Building the Kantorovich potential of four electrons on 9 sites of a triangular lattice

A finite lattice model has four electrons, at most one per site. Along two unit vectors at 60°, the sites are A (1,0), B (0,1), C (1,1), D (2,1), E (0,2), F (1,2), G (2,2), H (0,3), J (1,3):

   A
  B C D
   E F G
    H J

The gate-screened pair energy 200(1/r − 1/√(r² + 36)) is rounded to w = 167, 83, 68, 45, 37 at squared distances r² = 1, 3, 4, 7, 9. The mean occupations are ρ = A 0.15, B 0.65, C 0.7, D 0.75, E 0.45, F 0.4, G 0.3, H 0.25, J 0.35. A plan is a mixture of configurations (lists of occupied sites) with these means, and V is the least mean repulsion of any plan. No quantum state with these occupations has less.

The pair energies are
    B   C   D   E   F   G   H   J
A 167 167  83  83  68  45  45  37
B     167  68 167  83  45  68  45
C         167 167 167  83  83  68
D              83 167 167  68  83
E                 167  68 167  83
F                     167 167 167
G                          83 167
H                             167

Given any potential u on the sites, call a configuration's repulsion minus its sum of u its net energy. If c is the lowest of the 126 net energies, averaging gives V ≥ c + Σ u_i ρ_i. Start from the Hartree potential Σ_{j≠i} w_ij ρ_j, rounded: u = A 390, B 348, C 470, D 374, E 458, F 532, G 396, H 385, J 341. The lowest is AEFG, with c = 598 − 390 − 458 − 532 − 396 = −1178, so V ≥ −1178 + 1647.5 = 469.5.

If every lowest configuration has at most k electrons in a set S, but ρ(S) > k, raising u on S by δ gains δ(ρ(S) − k), until a fuller configuration ties. Each step scans many sets for an S with a large gain. It lists the configurations that are lowest, then one that ties with them soonest and its present net energy. A site written twice counts double, and is raised by 2δ.
1. S = BCDF has ρ = 2.5 but gets 1 from AEFG. BCFG has 3 there, at 712 − 348 − 470 − 532 − 396 = −1034, so δ = 144/2 = 72. Now u = (390, 420, 542, 446, 458, 604, 396, 385, 341), c = −1250, V ≥ 577.5.
2. S = BCDEJ has ρ = 2.9 but gets at most 2 from AEFG, BCFG. BCFJ has 3 there, at 697 − 420 − 542 − 604 − 341 = −1210, so δ = 40. Now u = (390, 460, 582, 486, 498, 604, 396, 385, 381), c = −1330, V ≥ 613.5.
3. S = CDEGH has ρ = 2.45 but gets at most 2 from BCFG, BCFJ. CDEJ has 3 there, at 651 − 582 − 486 − 498 − 381 = −1296, so δ = 34. Now u = (390, 460, 616, 520, 532, 604, 430, 419, 381), c = −1398, V ≥ 628.8.
4. S = ABDGJ has ρ = 2.2 but gets 2 from BCFG, CDEJ. BCDJ has 3 there, at 598 − 460 − 616 − 520 − 381 = −1379, so δ = 19. Now u = (409, 479, 616, 539, 532, 604, 449, 419, 400), c = −1436, V ≥ 632.6.
5. S = BDEG has ρ = 2.15 but gets 2 from BCDJ, BCFG, CDEJ. BDEJ has 3 there, at 529 − 479 − 539 − 532 − 400 = −1421, so δ = 15. Now u = (409, 494, 616, 554, 547, 604, 464, 419, 400), c = −1466, V ≥ 634.85.
6. S = ADGH has ρ = 1.45 but gets 1 from BCDJ, BCFG, BDEJ, CDEJ. BCGH has 2 there, at 529 − 494 − 616 − 464 − 419 = −1464, so δ = 2. Now u = (411, 494, 616, 556, 547, 604, 466, 421, 400), c = −1468, V ≥ 635.75.
7. S = DFGHJ has ρ = 2.05 but gets 2 from BCDJ, BCFG, BCGH, BDEJ, CDEJ. BDFH has 3 there, at 621 − 494 − 556 − 604 − 421 = −1454, so δ = 14. Now u = (411, 494, 616, 570, 547, 618, 480, 435, 414), c = −1496, V ≥ 636.45.
8. S = ADG has ρ = 1.2 but gets 1 from BCDJ, BCFG, BCGH, BDEJ, BDFH, CDEJ. ADEF has 2 there, at 651 − 411 − 570 − 547 − 618 = −1495, so δ = 1. Now u = (412, 494, 616, 571, 547, 618, 481, 435, 414), c = −1497, V ≥ 636.65.
9. S = DG has ρ = 1.05 but gets 1 from ADEF, BCDJ, BCFG, BCGH, BDEJ, BDFH, CDEJ. BDEG has 2 there, at 598 − 494 − 571 − 547 − 481 = −1495, so δ = 2. Now u = (412, 494, 616, 573, 547, 618, 483, 435, 414), c = −1499, V ≥ 636.75.
10. S = ABBCCDEEFH has ρ = 5.15 but gets 5 from ADEF, BCDJ, BCFG, BCGH, BDEG, BDEJ, BDFH, CDEJ. BCDH has 6 there, at 621 − 494 − 616 − 573 − 435 = −1497, so δ = 2. Now u = (414, 498, 620, 575, 551, 620, 483, 437, 414), c = −1509, V ≥ 637.05.

The lowest configurations can now be mixed into ρ, and such a plan attains the bound:
probability | configuration | repulsion | sum of u
0.2 | CDEJ | 167 + 167 + 68 + 83 + 83 + 83 = 651 | 2160
0.15 | ADEF | 83 + 83 + 68 + 83 + 167 + 167 = 651 | 2160
0.15 | BCDJ | 167 + 68 + 45 + 167 + 68 + 83 = 598 | 2107
0.15 | BCFG | 167 + 83 + 45 + 167 + 83 + 167 = 712 | 2221
0.1 | BCDH | 167 + 68 + 68 + 167 + 83 + 68 = 621 | 2130
0.1 | BCGH | 167 + 45 + 68 + 83 + 83 + 83 = 529 | 2038
0.05 | BDEF | 68 + 167 + 83 + 83 + 167 + 167 = 735 | 2244
0.05 | BDEG | 68 + 167 + 45 + 83 + 167 + 68 = 598 | 2107
0.05 | BDFH | 68 + 83 + 68 + 167 + 68 + 167 = 621 | 2130
Hence V = 0.2·651 + 0.15·651 + 0.15·598 + 0.15·712 + 0.1·621 + 0.1·529 + 0.05·735 + 0.05·598 + 0.05·621 = 637.05, which is 186.54 below the mean field, Σ_{i<j} w_ij ρ_i ρ_j = 823.59. Relative to that 186.54, the gap was 90% initially, 13% after step 2, 1.2% after step 5, 0.21% after step 8 and 0.16% after step 9.

An error in the potential leaves the bound valid, at this price:
change | a lowest configuration | change in c | change in Σ u_i ρ_i | loss
u_D + 5 | ADEF | −5 | 3.75 | 1.25
u_D − 5 | BCFG | 0 | −3.75 | 3.75
u_B + 5 | BCDH | −5 | 3.25 | 1.75
u_B − 5 | ADEF | 0 | −3.25 | 3.25
u_F + 5 | ADEF | −5 | 2 | 3
u_F − 5 | BCDH | 0 | −2 | 2
u_G + 5 | BCFG | −5 | 1.5 | 3.5
u_G − 5 | ADEF | 0 | −1.5 | 1.5